Stark shift of ClSN at 80 kV/cm

Treat ClSN as a rigid rotor with principal axes a, b and c, ignoring nuclear spin. Its calculated dipole (B3LYP/def2-TZVPPD) is 0.62 D along the a axis and 1.82 D along the b axis. With no angular momentum about the field, a state is a function of the field's direction n = (x, y, z) in the frame (a, b, c). In GHz, with its rounded rotational constants, a coupling of 0.5034 per D·kV/cm and L = −i n×∇ on the unit sphere,

H = 41.9 L_x² + 4.01 L_y² + 3.66 L_z² − 25x − 73.3y.

Bound its lowest eigenvalue E, and how well 80 kV/cm orients the dipole. All claims are about this model, not about experiment.

Bounds, including derived ones and any figure marked "at least", are rounded outwards (lower ones down, upper ones up), and the field term's minimum is rounded down. Gaps and percentages come from the printed bounds.

The field term alone gives E ≥ −77.4461. To use the kinetic energy, take Barta's bound E ≥ min Hψ/ψ with ψ = exp(k·n). The linear part of this local energy is (7.67k_x − 25)x + (45.56k_y − 73.3)y, when k_z = 0, and the rest is −41.9(n×k)_x² − 4.01(n×k)_y² − 3.66(n×k)_z². Cancelling the linear part, with k ≈ (3.26, 1.61, 0), proves E ≥ −152, worse than before. The better choice k = (0.6, 0.8, 0) has

Hψ/ψ ≈ −20.398x − 36.852y − 2.342x² + 3.514xy − 1.318y² − 28.26z².

Add 28.26(x² + y² + z² − 1), which is zero, and complete the squares:

25.92(x + 0.06778y − 0.3935)² + 26.82(y − 0.6612)² + 0.0004z² − 43.999.

Done in exact fractions, this gives E ≥ −44.00.

From above, k = (1, 1.2, 0) has |⟨n⟩| = coth 2|k| − 1/(2|k|) = 0.68378, with |k| = 1.5620, and energy (0.68378/1.5620)(3.835·1² + 22.78·1.2² − 25·1 − 73.3·1.2). Hence E ≤ −33.4.

For a convergent ladder, keep the spherical harmonics up to J, and within the rest replace the field term by its minimum, about −77.4461. That lowers H and leaves only shell J + 1 coupled; higher shells lie above 3.66(J + 2)(J + 3) − 77.4461. At J = 0 the coupled levels solve E = −25²/[3(−69.78 − E)] − 73.3²/[3(−31.89 − E)], the rest of shell 1 lies at −31.54, and the bound is the least of all these.

J | lower | Ritz (upper) | gap/|E| | time
0 | −76 | 0 | 219% | 5 ms
1 | −62 | −29 | 95% | 4 ms
2 | −42.4 | −34.0 | 24% | 5 ms
3 | −34.79 | −34.64 | 0.43% | 7 ms
4 | −34.7011 | −34.6960 | 0.015% | 8 ms
5 | −34.69897 | −34.69883 | 0.00040% | 9 ms
6 | −34.698920 | −34.698917 | 8.6×10⁻⁶% | 10 ms

So the exponentials miss E by 27% from below and 3.7% from above, and the ladder passes them at J = 2 and J = 2. Second-order perturbation theory, −(25²/7.67 + 73.3²/45.56)/3 = −66.5, is too low by at least 31. Harmonic libration about the field, with quanta 23.81 and 76.67, gives half their sum less 77.4461, or −27.21, too high by at least 7.4. Taken alone, the dipole along a gives [−13.159, −13.158] and the dipole along b gives [−29.394, −29.393]; their sum is too low by at least 7.8.

E is concave in the field, and its slope against the relative field is −√(25² + 73.3²)⟨cos⟩, for the angle between dipole and field. At 79.2 and 80.8 kV/cm it is at least −34.1921 and −35.2074, against at most −34.6989 midway. So (−34.1921 + 34.6989)/0.01 ≤ √(25² + 73.3²)⟨cos⟩ ≤ (−34.6989 + 35.2074)/0.01, and for ClSN ⟨cos⟩ lies in [0.6543, 0.6566]. The last Ritz state has ⟨n⟩ = (0.402, 0.556, 0), uncertified, for a dipole along (0.323, 0.946, 0). The next eigenvalue of this H, 7.67 above E without a field, lies in [−14.43967, −14.43961] by the last row's matrices, which is 20.2592 to 20.2594 above it.

Gaps and ratios use the printed bounds unless stated. Intermediate decimals and uncertified values are each rounded from full precision. The comparisons with E use the table's best bounds, which are tighter than the worked exponentials'.